Bazley against Temple for masses 1.2, 1 and 10 and charges −3/4, −1 and 3

In the 3D continuum (ħ = 1), three particles with masses 1.2, 1 and 10 and charges −3/4, −1 and 3 have
H = 5p₁²/12 + p₂²/2 + p₃²/20 + 3/(4r₁₂) − 9/(4r₁₃) − 3/r₂₃.
E is the bottom of the spectrum at zero total momentum.

Final and intermediate bounds are rounded outwards (lower ones down, upper ones up), with the masses around a fixed centre rounded up. Gaps come from the printed bounds.

1. Bazley's projection. Since p₃² = (p₁ + p₂)² = −p₁²/5 + p₂²/6 + (5/6)(1.2p₁ + p₂)², the kinetic energy is at least that of masses 1.23 and 0.984 around a fixed centre. Without 3/(4r₁₂) the ground state is exp(−2.7675r₁₃ − 2.952r₂₃), at −3.1134375 − 4.428 = −7.5414375, and the next level is 2.335078125 higher. That alone gives E ≥ −7.542. The bare ground state has ⟨r₁₂⟩ = 3/5.535 + 3/5.904 − (3·2.7675² + 7·2.7675·2.952 + 3·2.952²)/(2·5.7195³) ≤ 0.7661, so by Cauchy–Schwarz 3/(4r₁₂) is at least (3/4)/0.7661 times its projector. That lifts this one state and leaves the next level where it is.
E ≥ −7.5414375 + min((3/4)/0.7661, 2.335078125) ≥ −6.563. It also shows that H's second level is at least −5.207.

2. Unscreened exponents. For ψ = exp(−2.41r₁₃ − 2.73r₂₃),
Hψ/ψ = −163429/24000 − 1/(1500r₁₃) + 0.003/r₂₃ + 3/(4r₁₂) − 0.65793·cos θ, with θ the angle at 3.
1/r₁₃ has mean and standard deviation 2.41, and 1/r₂₃ has 2.73; cos θ has mean 0 and variance 1/3. These are independent. Particle 2's cloud has the potential 1/r − (2.73 + 1/r)e^(−5.46r), and ⟨1/r₁₂²⟩ = ∫k dk/((1 + k²/23.2324)(1 + k²/29.8116))².
⟨1/r₁₂⟩ = 2.41·2.73·(2.41² + 3·2.41·2.73 + 2.73²)/5.14³ ≈ 1.598784
⟨1/r₁₂²⟩ = 2·6.5793²·13.261/1.6448² − 8·6.5793⁴·ln(2.73/2.41)/1.6448³ ≈ 4.365811, so Var(1/r₁₂) ≈ 1.8097
⟨1/(r₁₂r₁₃)⟩ = 2.41²·2.73·7.87/5.14² ≈ 4.723297, so their covariance is about 0.87023
⟨1/(r₁₂r₂₃)⟩ = 2.73²·2.41·7.55/5.14² ≈ 5.132903, so their covariance is about 0.76822
⟨cos θ/r₁₂⟩ = 6.5793²/5.14³ ≈ 0.31876
H's mean is −163429/24000 − (1/1500)·2.41 + 0.003·2.73 + (3/4)·1.598784, between −5.604 and −5.603, so E ≤ −5.603. Its variance, about ((1/1500)·2.41)² + (0.003·2.73)² + 0.65793²/3 + (9/16)·1.8097 − 0.001·0.87023 + 0.0045·0.76822 − 0.986895·0.31876, is at most 0.8504.
Temple's inequality, mean − variance/(second level − mean), gives E ≥ −5.604 − 0.8504/(5.603 − 5.207) ≥ −7.752.

3. Screened exponents. For ψ = exp(−2.1r₁₃ − 2.6r₂₃),
Hψ/ψ = −5.776 − 0.29/r₁₃ − 0.14/r₂₃ + 3/(4r₁₂) − 0.546·cos θ.
1/r₁₃ has mean and standard deviation 2.1, and 1/r₂₃ has 2.6.
⟨1/r₁₂⟩ = 2.1·2.6·(2.1² + 3·2.1·2.6 + 2.6²)/4.7³ ≈ 1.448841
⟨1/r₁₂²⟩ = 2·5.46²·11.17/2.35² − 8·5.46⁴·ln(2.6/2.1)/2.35³ ≈ 3.590646, so Var(1/r₁₂) ≈ 1.4915
⟨1/(r₁₂r₁₃)⟩ = 2.1²·2.6·7.3/4.7² ≈ 3.789126, so their covariance is about 0.74656
⟨1/(r₁₂r₂₃)⟩ = 2.6²·2.1·6.8/4.7² ≈ 4.369977, so their covariance is about 0.60299
⟨cos θ/r₁₂⟩ = 5.46²/4.7³ ≈ 0.28714
H's mean is −5.776 − 0.29·2.1 − 0.14·2.6 + (3/4)·1.448841, between −5.663 and −5.662, so E ≤ −5.662. Its variance, about (0.29·2.1)² + (0.14·2.6)² + 0.546²/3 + (9/16)·1.4915 − 0.435·0.74656 − 0.21·0.60299 − 0.819·0.28714, is at most 0.7552.
Temple's inequality gives E ≥ −5.663 − 0.7552/(5.662 − 5.207) ≥ −7.323.

4. Retuned exponents, aimed at Temple's bound. For ψ = exp(−2.23r₁₃ − 2.64r₂₃),
Hψ/ψ = −184619/30000 − 253/(1500r₁₃) − 0.096/r₂₃ + 3/(4r₁₂) − 0.58872·cos θ.
1/r₁₃ has mean and standard deviation 2.23, and 1/r₂₃ has 2.64.
⟨1/r₁₂⟩ = 2.23·2.64·(2.23² + 3·2.23·2.64 + 2.64²)/4.87³ ≈ 1.508946
⟨1/r₁₂²⟩ = 2·5.8872²·11.9425/1.9967² − 8·5.8872⁴·ln(2.64/2.23)/1.9967³ ≈ 3.891452, so Var(1/r₁₂) ≈ 1.6145
⟨1/(r₁₂r₁₃)⟩ = 2.23²·2.64·7.51/4.87² ≈ 4.157150, so their covariance is about 0.79220
⟨1/(r₁₂r₂₃)⟩ = 2.64²·2.23·7.1/4.87² ≈ 4.652787, so their covariance is about 0.66917
⟨cos θ/r₁₂⟩ = 5.8872²/4.87³ ≈ 0.30008
H's mean is −184619/30000 − (253/1500)·2.23 − 0.096·2.64 + (3/4)·1.508946, between −5.652 and −5.651, so E ≤ −5.651. Its variance, about ((253/1500)·2.23)² + (0.096·2.64)² + 0.58872²/3 + (9/16)·1.6145 − 0.253·0.79220 − 0.144·0.66917 − 0.88308·0.30008, is at most 0.6677.
Temple's inequality gives E ≥ −5.652 − 0.6677/(5.651 − 5.207) ≥ −7.156.

Result: −6.563 ≤ E ≤ −5.662. Relative to the trial state's total binding, 5.662, the gaps are 33.2% (no repulsion), 15.9% (Bazley), 36.9% (Temple, unscreened exponents), 29.3% (Temple, screened exponents) and 26.4% (Temple, retuned exponents). A large basis gives −5.685 (uncertified), 0.878 above the lower bound and 0.023 below the upper. By Eckart's inequality, the ground state's weight in exp(−2.1r₁₃ − 2.6r₂₃) is at least (5.662 − 5.207)/(6.563 − 5.207) ≥ 0.33.

Second case. Three particles with masses 1.2, 1 and 10 and charges −1, −1 and 4 have
H = 5p₁²/12 + p₂²/2 + p₃²/20 + 1/r₁₂ − 4/r₁₃ − 4/r₂₃.

1. Bazley's projection. Since p₃² = (p₁ + p₂)² = p₁²/5 − p₂²/4 + (5/4)(0.8p₁ + p₂)², the kinetic energy is at least that of masses 1.18 and 1.03 around a fixed centre. Without 1/r₁₂ the ground state is exp(−4.72r₁₃ − 4.12r₂₃), at −9.44 − 8.24 = −17.68, and the next level is 6.18 higher. That alone gives E ≥ −17.68. The bare ground state has ⟨r₁₂⟩ = 3/9.44 + 3/8.24 − (3·4.72² + 7·4.72·4.12 + 3·4.12²)/(2·8.84³) ≤ 0.4982, so by Cauchy–Schwarz 1/r₁₂ is at least 1/0.4982 times its projector.
E ≥ −17.68 + min(1/0.4982, 6.18) ≥ −15.673. It also shows that H's second level is at least −11.5.

2. Unscreened exponents. For ψ = exp(−4.29r₁₃ − 3.64r₂₃),
Hψ/ψ = −15.87586 + 0.004/r₁₃ + 0.004/r₂₃ + 1/r₁₂ − 1.56156·cos θ, with θ the angle at 3.
1/r₁₃ has mean and standard deviation 4.29, and 1/r₂₃ has 3.64; cos θ has mean 0 and variance 1/3. These are independent. Particle 2's cloud has the potential 1/r − (3.64 + 1/r)e^(−7.28r), and ⟨1/r₁₂²⟩ = ∫k dk/((1 + k²/73.6164)(1 + k²/52.9984))².
⟨1/r₁₂⟩ = 4.29·3.64·(4.29² + 3·4.29·3.64 + 3.64²)/7.93³ ≈ 2.458168
⟨1/r₁₂²⟩ = 2·15.6156²·31.6537/5.1545² − 8·15.6156⁴·ln(4.29/3.64)/5.1545³ ≈ 10.32655, so Var(1/r₁₂) ≈ 4.2840
⟨1/(r₁₂r₁₃)⟩ = 4.29²·3.64·11.57/7.93² ≈ 12.32545, so their covariance is about 1.7799
⟨1/(r₁₂r₂₃)⟩ = 3.64²·4.29·12.22/7.93² ≈ 11.04549, so their covariance is about 2.0978
⟨cos θ/r₁₂⟩ = 15.6156²/7.93³ ≈ 0.48899
H's mean is −15.87586 + 0.004·4.29 + 0.004·3.64 + 2.458168, between −13.386 and −13.385, so E ≤ −13.385. Its variance, about (0.004·4.29)² + (0.004·3.64)² + 1.56156²/3 + 4.2840 + 0.008·1.7799 + 0.008·2.0978 − 3.12312·0.48899, is at most 3.602.
Temple's inequality, mean − variance/(second level − mean), gives E ≥ −13.386 − 3.602/(13.385 − 11.5) ≥ −15.297.

3. Screened exponents. For ψ = exp(−4r₁₃ − 3.3r₂₃),
Hψ/ψ = −80737/6000 − 4/(15r₁₃) − 0.37/r₂₃ + 1/r₁₂ − 1.32·cos θ.
1/r₁₃ has mean and standard deviation 4, and 1/r₂₃ has 3.3.
⟨1/r₁₂⟩ = 4·3.3·(4² + 3·4·3.3 + 3.3²)/7.3³ ≈ 2.256117
⟨1/r₁₂²⟩ = 2·13.2²·26.89/5.11² − 8·13.2⁴·ln(4/3.3)/5.11³ ≈ 8.703029, so Var(1/r₁₂) ≈ 3.6130
⟨1/(r₁₂r₁₃)⟩ = 4²·3.3·10.6/7.3² ≈ 10.50253, so their covariance is about 1.4781
⟨1/(r₁₂r₂₃)⟩ = 3.3²·4·11.3/7.3² ≈ 9.236780, so their covariance is about 1.7916
⟨cos θ/r₁₂⟩ = 13.2²/7.3³ ≈ 0.44790
H's mean is −80737/6000 − (4/15)·4 − 0.37·3.3 + 2.256117, between −13.488 and −13.487, so E ≤ −13.487. Its variance, about ((4/15)·4)² + (0.37·3.3)² + 1.32²/3 + 3.6130 − (8/15)·1.4781 − 0.74·1.7916 − 2.64·0.44790, is at most 3.526.
Temple's inequality gives E ≥ −13.488 − 3.526/(13.487 − 11.5) ≥ −15.263.

4. Retuned exponents, aimed at Temple's bound. For ψ = exp(−4.17r₁₃ − 3.46r₂₃),
Hψ/ψ = −14.6992 − 0.108/r₁₃ − 0.194/r₂₃ + 1/r₁₂ − 1.44282·cos θ.
1/r₁₃ has mean and standard deviation 4.17, and 1/r₂₃ has 3.46.
⟨1/r₁₂⟩ = 4.17·3.46·(4.17² + 3·4.17·3.46 + 3.46²)/7.63³ ≈ 2.359635
⟨1/r₁₂²⟩ = 2·14.4282²·29.3605/5.4173² − 8·14.4282⁴·ln(4.17/3.46)/5.4173³ ≈ 9.518977, so Var(1/r₁₂) ≈ 3.9511
⟨1/(r₁₂r₁₃)⟩ = 4.17²·3.46·11.09/7.63² ≈ 11.46122, so their covariance is about 1.6215
⟨1/(r₁₂r₂₃)⟩ = 3.46²·4.17·11.8/7.63² ≈ 10.11862, so their covariance is about 1.9543
⟨cos θ/r₁₂⟩ = 14.4282²/7.63³ ≈ 0.46865
H's mean is −14.6992 − 0.108·4.17 − 0.194·3.46 + 2.359635, between −13.462 and −13.461, so E ≤ −13.461. Its variance, about (0.108·4.17)² + (0.194·3.46)² + 1.44282²/3 + 3.9511 − 0.216·1.6215 − 0.388·1.9543 − 2.88564·0.46865, is at most 2.838.
Temple's inequality gives E ≥ −13.462 − 2.838/(13.461 − 11.5) ≥ −14.910.

Result: −14.910 ≤ E ≤ −13.487. Relative to the trial state's total binding, 13.487, the gaps are 31.1% (no repulsion), 16.2% (Bazley), 13.4% (Temple, unscreened exponents), 13.2% (Temple, screened exponents) and 10.6% (Temple, retuned exponents). A large basis gives −13.527 (uncertified). By Eckart's inequality, the ground state's weight in exp(−4r₁₃ − 3.3r₂₃) is at least (13.487 − 11.5)/(14.910 − 11.5) ≥ 0.58.